A one-dimensional cluster A₃B₃ with contact forces

The real line holds three bosons A of mass 2 and three bosons B of mass 9. H = Σpᵢ²/2mᵢ + Σgᵢⱼδ(xᵢ − xⱼ) over 15 pairs (ħ = 1), where g(AA) = 2, g(AB) = −1 and g(BB) = −1. Is A₃B₃ stable, and where is the bottom E of its spectrum?

Decimal bounds, including those on the margin of stability, are rounded outwards (lower ones down, upper ones up). Percentages come from the printed bounds.

A pair of reduced mass μ has the cusp exp(−κ|x|), with κ = −μg: κ(AA) = −2 × 1 = −2, κ(AB) = 1 × 18/11 = 18/11 and κ(BB) = 1 × 9/2 = 9/2. So AB is bound at −½ × 18/11 × 1 = −9/11 and B₂ is bound at −½ × 9/2 × 1 = −9/4.

Hall–Post: the internal kinetic energy is the sum of the pairs' relative ones with weights (mᵢ + mⱼ)/33, and each weight divides that pair's energy. Dropping the AA repulsion leaves E ≥ −9 × (9/11)/(1/3) − 3 × (9/4)/(6/11) = −3033/88 ≥ −34.4660.

Barta: E is at least the least Hψ/ψ of any positive ψ. The product ψ of the 15 cusps cancels every δ, and decays in each gap at the rate a = Σκ of the pairs spanning it. With vᵢ = −∂ᵢ ln ψ/mᵢ, the ten orderings up to reflection have
ordering | a | v | Hψ/ψ = −Σ½mv² | probability
AAABBB | 10/11, 64/11, 162/11, 207/11, 153/11 | −5/11, −27/11, −49/11, −5/11, 6/11, 17/11 | −430/11 | 0.0207
AABABB | 10/11, 64/11, 145/11, 207/11, 153/11 | −5/11, −27/11, −9/11, −31/11, 6/11, 17/11 | −322/11 | 0.0231
AABBAB | 10/11, 64/11, 145/11, 127/11, 153/11 | −5/11, −27/11, −9/11, 2/11, −13/11, 17/11 | −2606/121 | 0.0377
AABBBA | 10/11, 64/11, 145/11, 127/11, 10/11 | −5/11, −27/11, −9/11, 2/11, 13/11, 5/11 | −1922/121 | 0.5764
ABAABB | 10/11, 127/11, 145/11, 207/11, 153/11 | −5/11, −13/11, −9/11, −31/11, 6/11, 17/11 | −3290/121 | 0.0116
ABABAB | 10/11, 127/11, 145/11, 127/11, 153/11 | −5/11, −13/11, −9/11, 2/11, −13/11, 17/11 | −214/11 | 0.0190
ABABBA | 10/11, 127/11, 145/11, 127/11, 10/11 | −5/11, −13/11, −9/11, 2/11, 13/11, 5/11 | −1670/121 | 0.2905
ABBAAB | 10/11, 127/11, 145/11, 127/11, 153/11 | −5/11, −13/11, −2/11, 9/11, −13/11, 17/11 | −214/11 | 0.0190
BAAABB | 153/11, 127/11, 145/11, 207/11, 153/11 | −17/11, 13/11, −9/11, −31/11, 6/11, 17/11 | −3974/121 | 0.0008
BAABAB | 153/11, 127/11, 145/11, 127/11, 153/11 | −17/11, 13/11, −9/11, 2/11, −13/11, 17/11 | −3038/121 | 0.0012
The least value, in AAABBB, proves E ≥ −430/11 ≥ −39.0910. The probabilities go as 1/Πa, and averaging with their unrounded values gives E ≤ −16.5734.

The v need not be a gradient. Squaring ∂ᵢ + mᵢvᵢ proves E ≥ −max Σ½mv² whenever the separation speeds of two neighbours, before and after their exchange, add up to at least −2g: −4 for AA, 2 for AB and 2 for BB. The optimum rounds to this, with v reversed and negated in mirror images.
ordering | v | Σ½mv²
AAABBB | 0.01, −0.86, −2.86, −0.72, 0.28, 1.28 | 18.9777
AABABB | −0.01, −1.79, −1.08, −1.22, 0.37, 1.37 | 19.0035
AABBAB | −0.03, −2.03, −1.05, −0.05, 0.36, 1.48 | 19.0807
AABBBA | −0.44, −2.44, −0.93, 0.07, 1.07, 1.95 | 19.01585
ABAABB | −0.77, −1.15, 0.14, −1.86, 0.36, 1.36 | 18.92975
ABABAB | −0.97, −1.29, −0.27, 0.07, −0.15, 1.53 | 19.08085
ABABBA | −1.35, −1.28, −0.79, 0.21, 1.21, 1.53 | 18.9472
ABBAAB | −1.09, −1.19, −0.19, 1.47, −0.53, 1.4 | 18.9848
BAAABB | −0.94, 1.44, −0.56, −2.56, 0.15, 1.15 | 18.9695
BAABAB | −1.3, 1.02, −0.98, 0.02, −0.69, 1.41 | 19.03015
In AABBBA, for instance, AA has 2 × (−2) = −4, AB has 1.51 + 0.49 = 2 with ABABBA, BB has 2 × 1 = 2 and BA has 0.88 + 1.12 = 2 with AABBAB. Hence E ≥ −19.08085.

For an upper bound, let the rate in a gap depend freely on the two groups that it separates: a = 2 for A–A₂B₃, 13.1 for B–A₃B₂, 6.4 for A₂–AB₃, 12.7 for AB–A₂B₂, 17.3 for B₂–A₃B, 12.4 for A₃–B₃ and 14.1 for A₂B–AB₂.
ordering | probability, rounded to sum to 1 | v | Σ½mv² | contacts Σga
AAABBB | 0.0599 | −1, −2.2, −3, −49/90, 7/15, 131/90 | 26.69 | 4 + 12.8 − 12.4 − 17.3 − 13.1 = −26
AABABB | 0.0527 | −1, −2.2, −77/90, −1.6, 7/15, 131/90 | 22.21 | 4 − 6.4 − 14.1 − 17.3 − 13.1 = −46.9
AABBAB | 0.0718 | −1, −2.2, −77/90, 7/45, −0.2, 131/90 | 18.82 | 4 − 6.4 − 14.1 − 12.7 − 13.1 = −42.3
AABBBA | 0.4702 | −1, −2.2, −77/90, 7/45, 107/90, 1 | 16.60 | 4 − 6.4 − 14.1 − 12.7 − 2 = −31.2
ABAABB | 0.0266 | −1, −107/90, −0.7, −1.6, 7/15, 131/90 | 20.92 | −2 − 12.7 + 28.2 − 17.3 − 13.1 = −16.9
ABABAB | 0.0362 | −1, −107/90, −0.7, 7/45, −0.2, 131/90 | 17.53 | −2 − 12.7 − 14.1 − 12.7 − 13.1 = −54.6
ABABBA | 0.2369 | −1, −107/90, −0.7, 7/45, 107/90, 1 | 15.32 | −2 − 12.7 − 14.1 − 12.7 − 2 = −43.5
ABBAAB | 0.0362 | −1, −107/90, −7/45, 0.7, −0.2, 131/90 | 17.53 | −2 − 12.7 − 14.1 + 25.4 − 13.1 = −16.5
BAAABB | 0.0040 | −131/90, 0.2, −0.7, −1.6, 7/15, 131/90 | 23.14 | −13.1 + 25.4 + 28.2 − 17.3 − 13.1 = 10.1
BAABAB | 0.0055 | −131/90, 0.2, −0.7, 7/45, −0.2, 131/90 | 19.75 | −13.1 + 25.4 − 14.1 − 12.7 − 13.1 = −27.6
The unrounded entries give E ≤ −17.5909, and sums of 3, 8 and 24 such functions, which lack in–out correlation between identical particles, give −17.6433, −17.6843 and −17.7126 (1.3 s).

Against E ≤ −17.7126, relative gaps are 95% for Hall–Post, 121% for Barta and 7.3% for the unrounded v, whose bound is −19.0033 (30 ms). Dropping the AA repulsion lowers that to −26.875. Uncertified, the optimum's multipliers (and the trial state) give probability 0.369 (0.455) to AABBBA, 0.149 (0.234) to ABABBA and 0.109 (0.074) to AABBAB, the trial state's three likeliest orderings, while ⟨δ⟩ is 0.48 (0.88) for AA, 2.31 (2.30) for AB and 6.72 (6.67) for BB.

The same bound on the fragments gives thresholds of at least −17.6756 for A + A₂B₃, at least −14.8414 for A₂ + AB₃, −9 for A₃ + B₃, at least −7.0042 for AB + A₂B₂, at least −6.7716 for B + A₃B₂, at least −6.2344 for A₂B + AB₂ and at least −3.6882 for B₂ + A₃B. So A₃B₃ is stable, by at least 0.0370, or about 0.21% of |E|.